Moment hierarchy for the mixed-field Ising antiferromagnet on a five-coordinated tetragonal net, J = (1, 0.3, 1), g = 3, h = 0.6

Spins 1/2 with Pauli matrices X, Y, Z sit on an infinite five-coordinated tetragonal net. Its 3D cell has eight sites (A1 to A8), and A8(−1,1,1) is A8 shifted by (−1,1,1) cells. Each cell's 20 bonds form three symmetry classes:
class 1, J₁ = 1: A1–A7, A1–A8(−1,1,1), A2–A3, A2–A4, A3–A6, A4–A6(0,0,1), A5–A7(1,−1,0), A5–A8 (making chains)
class 2, J₂ = 0.3: A1–A4, A1–A4(−1,0,0), A2–A7, A2–A7(0,−1,0), A3–A5, A3–A5(−1,0,0), A6–A8, A6–A8(0,1,0) (making chains)
class 3, J₃ = 1: A1–A2, A3–A7(0,−1,0), A4–A8(0,1,1), A5–A6 (making dimers)
H = Σ J ZᵢZⱼ − h Σ Xᵢ − g Σ Zᵢ counts each bond once, with g = 3 and h = 0.6. Bound the ground-state energy per site, e.

Bounds and proved ranges are rounded outwards (lower ends down, upper ends up), and a tiny safety margin can shift even round values. Gaps and percentages come from the printed numbers.

Let z₁, z₂, z₃ be the means of ⟨ZZ⟩ over each class, x that of ⟨X⟩ over the sites and m that of ⟨Z⟩ over the sites. Then e = z₁ + 0.3 z₂ + 0.5 z₃ − 0.6 x − 3m. Squares give a first bound. Products are symmetrized, so that anticommuting strings cancel, and a string outside H is bounded by ±1.
Call A1 site 0 and A7, A8(−1,1,1), A4, A4(−1,0,0), A2 sites 1 to 5, with T₁ = Z₀Z₁+Z₀Z₂, T₂ = Z₀Z₃+Z₀Z₄, T₃ = Z₀Z₅, T₄ = X₀ and T₅ = Z₀. For V = −1.01 − 0.34 T₁ − 0.05 T₂ − 0.34 T₃ + 0.42 T₄ + T₅,
  0 ≤ V² = 1.0201 + 0.6868 T₁ + 0.101 T₂ + 0.6868 T₃ − 0.8484 T₄ − 2.02 T₅ + 0.1156 T₁² + 0.034 T₁T₂ + 0.2312 T₁T₃ − 0.2856 T₁T₄ − 0.68 T₁T₅ + 0.0025 T₂² + 0.034 T₂T₃ − 0.042 T₂T₄ − 0.1 T₂T₅ + 0.1156 T₃² − 0.2856 T₃T₄ − 0.68 T₃T₅ + 0.1764 T₄² + 0.84 T₄T₅ + T₅².
On average T₁ = 2z₁, T₂ = 2z₂, T₃ = z₃, T₄ = x, T₅ = m, T₁² ≤ 4, T₁T₂ ≤ 3 + z₃, T₁T₃ ≤ 1 + z₂, T₁T₄ = 0, T₁T₅ = 2m, T₂² ≤ 4, T₂T₃ ≤ 1 + z₁, T₂T₄ = 0, T₂T₅ = 2m, T₃² = 1, T₃T₄ = 0, T₃T₅ = m, T₄² = 1, T₄T₅ = 0 and T₅² = 1, so 1.4076 z₁ + 0.4332 z₂ + 0.7208 z₃ − 0.8484 x − 4.26 m ≥ −3.1517.
Multiplying by 50/71 gives e ≥ −2.21951 + R, with the remainder R = 0.00874 z₁ − 0.00508 z₂ − 0.00761 z₃ − 0.00254 x (rounded away from zero). Since z₁ ≥ −1, z₂ ≤ 1, z₃ ≤ 1 and x ≤ 1, R ≥ −0.02397. So e ≥ −2.2435.

Any state bounds e from above. These repeat a unit along the given cell vectors, perhaps with commuting or disjoint gates on top, so that interval arithmetic can evaluate them on the infinite lattice.
optimized unit | repeated by | e ≤
24 unentangled spins | (1,0,0) (0,1,0) (0,0,3) | −1.7321
16 spins with 40 commuting gates exp(−iθSᶻSᶻ), one a bond, in local axes | (1,0,0) (0,1,0) (0,0,2) | −1.7446
two 12-site clusters | (1,0,0) (0,1,0) (0,0,3) | −1.7416
one 16-site cluster joined by one 4-site and four 3-site gates | (1,1,0) (1,0,−1) (1,−1,0) | −1.7640

The matrix ⟨P†Q⟩ over any list of operators is positive semidefinite in every state. A ground state averaged over symmetries keeps its energy, so entries can be equated under translations and 8 point operations, and many vanish or coincide by spin symmetries and time reversal. Optimizing over the remaining entries, or moments, is a semidefinite program, whose dual certificate is verified in interval arithmetic. The list is centred on A1, with 1 included, and reach is the sum of an operator's sites' distances from the centre, in bonds. For example, with A1, A7, A4, A2 as sites 0 to 3, the matrix's real part includes
P \ Q | Z₀ | Z₁ | Z₂ | Z₃ | iY₀
Z₀ | 1 | z₁ | z₂ | z₃ | x
Z₁ | z₁ | 1 | ⟨Z₁Z₂⟩ | z₂ | 0
Z₂ | z₂ | ⟨Z₁Z₂⟩ | 1 | z₁ | 0
Z₃ | z₃ | z₂ | z₁ | 1 | 0
iY₀ | x | 0 | 0 | 0 | 1

rung | operators added (how many) | moments | e ≥ | relative gap to −1.7640 | uncertified z₁, z₂, z₃, x, m | seconds
1 | X, Y, Z to reach 1 (18); H's own bond strings to reach 1 (5) | 75 | −1.8292 | 3.7% | −0.07, 0.02, −0.05, 0.62, 0.46 | <0.1
2 | X, Y, Z to reach 2 (57); H's own bond strings to reach 2 (8) | 443 | −1.8161 | 3.0% | −0.06, 0.03, −0.04, 0.60, 0.46 | 0.1
3 | other Pauli strings on bonds to reach 1 (40) | 1092 | −1.7910 | 1.5% | −0.02, 0.09, 0.001, 0.62, 0.48 | 0.7
4 | X, Y, Z to reach 3 (159); H's own bond strings to reach 3 (22); other Pauli strings on bonds to reach 2 (64) | 4455 | −1.7862 | 1.3% | −0.01, 0.11, 0.01, 0.62, 0.48 | 33

Starting from rung 3's −1.7910, each group of operators is either dropped or extended by one shell, and the extensions' gains were used to choose rung 4:
operators | e ≥ if dropped | next reach (how many) | moments | e ≥ if extended
X, Y, Z | −1.8176 | 3 (159) | 3142 | −1.7877
H's own bond strings | −1.7915 | 3 (22) | 1549 | −1.7903
other Pauli strings on bonds | −1.8161 | 2 (64) | 1658 | −1.7899
Dropping X, Y, Z costs most, 0.0266 or 99% of that rung's gap. Of the extensions that were run, that of X, Y, Z gains most, 0.0033 or 12% of that rung's gap.

Rung 4 raises the −2.2435 worked out above to −1.7862, with a separate certificate that isn't printed. So −1.7862 ≤ e ≤ −1.7640, which is 0.0319 to 0.0541 below the unentangled state's −1.7321. Diagonalizing 16 sites with periods (1,1,0) (1,−1,0) (0,0,1) gives an uncertified −1.7749. Minimizing and maximizing a mean under rung 3 and e ≤ −1.7640 bounds it too.
symmetry-averaged mean | rung 4, uncertified | best trial state | proved range
z₁ | −0.005 | 0.128 | −0.253 to 0.256
z₂ | 0.106 | 0.260 | −0.163 to 0.351
z₃ | 0.012 | 0.132 | not run
x | 0.617 | 0.692 | not run
m | 0.483 | 0.540 | 0.360 to 0.614
ZZ on A1–A6(−1,0,1) (2 steps) | 0.466 | not run | 0.071 to 0.802
ZZ on A1–A7(0,−1,0) (2 steps) | 0.270 | not run | −0.171 to 0.622
ZZ on A1–A6(0,1,1) (3 steps) | 0.296 | not run | −0.501 to 0.847
ZZ on A1–A1(0,1,0) (3 steps) | 0.252 | not run | not run
ZZ on A1–A2(−1,1,0) (4 steps) | 0.325 | not run | not run

At other values of h, rung 3 and a state with commuting gates, its repeating unit and angles chosen afresh for each row, give these bounds, beside some of the rung's uncertified means:
h | e ≥ | e ≤ | relative gap | x | ZZ on A1–A6(−1,0,1)
0 | −1.6001 | −1.5749 | 1.6% | 0.00 | 1.00
0.2 | −1.6182 | −1.5943 | 1.5% | 0.19 | 0.94
0.4 | −1.6823 | −1.6479 | 2.1% | 0.45 | 0.70
0.8 | −1.9231 | −1.8845 | 2.0% | 0.70 | 0.40
1 | −2.0674 | −2.0395 | 1.4% | 0.74 | 0.36
1.4 | −2.3765 | −2.3601 | 0.69% | 0.80 | 0.30